An electron in a layer with a magnetic field and a Robin wall: local-energy bounds

In effective atomic units, H = −½ d²/dz² + 0.03125(z − 2)² acts in the 1D continuum region 0 < z < 4, with ∂ψ/∂z = ½ψ at z = 0 and ψ = 0 at z = 4. A magnetic field B = 0.25 lies in the plane of the walls, and the momentum along them centres its parabola at z = 2. Bound E, the lowest level, from both sides.

Bounds, including intermediate ones, are rounded outwards (lower ones down, upper ones up). Gaps and shortfalls come from the printed numbers.

Since 0.125 − 0.125z + 0.03125z² ≥ 0, and the lowest level without it is at least 0.1637, E ≥ 0.1637.

Put z = 4x and write ψ = f(x). On 0 < x < 1,
  Hf = [−f″ + (4 − 16x + 16x²)f]/32.
The boundary conditions are f′(0) = 2f(0) and f(1) = 0. If f > 0 inside, E lies between the extremes of the local energy e = Hf/f (Barta). For e to stay finite, f needs f″(1) = 0.

For f = a₀ + a₁x + a₂x² + a₃x³ that means 2a₀ − a₁ = 0, a₀ + a₁ + a₂ + a₃ = 0 and a₂ + 3a₃ = 0, so f = 2 + 4x − 9x² + 3x³ = (1 − x)(2 + 6x − 3x²). Then e = (13 − 4x − 38x² + 72x³ − 24x⁴)/(32 + 96x − 48x²), which is least near x = 0.57 and greatest at x = 0, so 0.128 ≤ E ≤ 0.40625.

Degree 5 allows:
  f = (1 − x)(1 + 3x + x² − 3x³ + x⁴) = 1 + 2x − 2x² − 4x³ + 4x⁴ − x⁵,
  f′ = 2 − 4x − 12x² + 16x³ − 5x⁴,
  f″ = −4 − 24x + 48x² − 20x³,
  32·Hf = 8 + 16x − 72x² + 68x³ + 48x⁴ − 132x⁵ + 80x⁶ − 16x⁷,
  e = (2 + 6x − 12x² + 5x³ + 17x⁴ − 16x⁵ + 4x⁶)/(8 + 24x + 8x² − 24x³ + 8x⁴).
Expand both polynomials in x^j(1 − x)^(6 − j):
j | numerator | denominator | ratio
0 | 2 | 8 | 0.250
1 | 18 | 72 | 0.250
2 | 48 | 248 | 0.194
3 | 57 | 408 | 0.140
4 | 50 | 344 | 0.145
5 | 27 | 144 | 0.188
6 | 6 | 24 | 0.250
The denominators are positive, so f has no other zero and e is a weighted mean of the ratios. Rows 3 and 0, rounded outwards, prove 0.139 ≤ E ≤ 0.250. Subdivision sharpens that to 0.165 ≤ E ≤ 0.251, with e least near x = 0.56.

Degree 9 does better:
  f = (1 − x)(10 + 30x + 19x² − 15x³ − 25x⁴ − 8x⁵ + 41x⁶ − 23x⁷ + 4x⁸) = 10 + 20x − 11x² − 34x³ − 10x⁴ + 17x⁵ + 49x⁶ − 64x⁷ + 27x⁸ − 4x⁹,
  f′ = 20 − 22x − 102x² − 40x³ + 85x⁴ + 294x⁵ − 448x⁶ + 216x⁷ − 36x⁸,
  f″ = −22 − 204x − 120x² + 340x³ + 1470x⁴ − 2688x⁵ + 1512x⁶ − 288x⁷,
  32·Hf = 62 + 124x − 84x² + 20x³ − 1142x⁴ + 2372x⁵ − 1748x⁶ − 480x⁷ + 1916x⁸ − 1472x⁹ + 496x¹⁰ − 64x¹¹,
  e = (31 + 93x + 51x² + 61x³ − 510x⁴ + 676x⁵ − 198x⁶ − 438x⁷ + 520x⁸ − 216x⁹ + 32x¹⁰)/(160 + 480x + 304x² − 240x³ − 400x⁴ − 128x⁵ + 656x⁶ − 368x⁷ + 64x⁸).
Expand both polynomials in x^j(1 − x)^(10 − j):
j | numerator | denominator | ratio
0 | 31 | 160 | 0.19375
1 | 403 | 2080 | 0.19375
2 | 2283 | 11824 | 0.19308
3 | 7537 | 38672 | 0.19490
4 | 15667 | 80352 | 0.19498
5 | 21283 | 110256 | 0.19303
6 | 19465 | 100976 | 0.19277
7 | 11853 | 61120 | 0.19393
8 | 4580 | 23568 | 0.19433
9 | 1020 | 5280 | 0.19318
10 | 102 | 528 | 0.19318
Rows 6 and 4, rounded outwards, prove 0.19276 ≤ E ≤ 0.19498. Subdivision sharpens that to 0.19318 ≤ E ≤ 0.19408, with e least at x = 1.

The next level is Δ ≈ 0.660 higher. Polynomials fitted to flatten e about a numerical solution's energy, checked exactly, give:
degree | lower | upper | gap/Δ | seconds
5 | 0.172 | 0.218 | 0.070 | 0.008
7 | 0.1924 | 0.1953 | 0.0044 | 0.01
9 | 0.19374 | 0.19389 | 2.3e-4 | 0.01
11 | 0.1938144 | 0.1938184 | 6.1e-6 | 0.02
14 | 0.193816387 | 0.193816398 | 1.7e-8 | 0.03

At E ≈ 0.19382 the eigenfunction's series begins 1 + 2x − 1.10x² − 3.40x³ − 1.13x⁴ + 2.86x⁵, and f/10 begins 1 + 2x − 1.1x² − 3.4x³ − x⁴ + 1.7x⁵. The printed f of degree 9 has ⟨z⟩ ≈ 1.517, against 1.518 for the eigenfunction (both uncertified). Its bounds are 0.0014 Δ apart, while its mean energy is only 3.0e-8 Δ above E (from unrounded values). The comparison bound falls short of the best upper bound by 0.046 Δ (potential's minimum).

The lowest level of H + gz is concave in g, with slope ⟨z⟩. Local-energy bounds put it above 0.1953328 at g = 0.001, above 0.1922978 at g = −0.001 and below 0.1938164 at g = 0. The two chords give 1.5164 ≤ ⟨z⟩ ≤ 1.5186.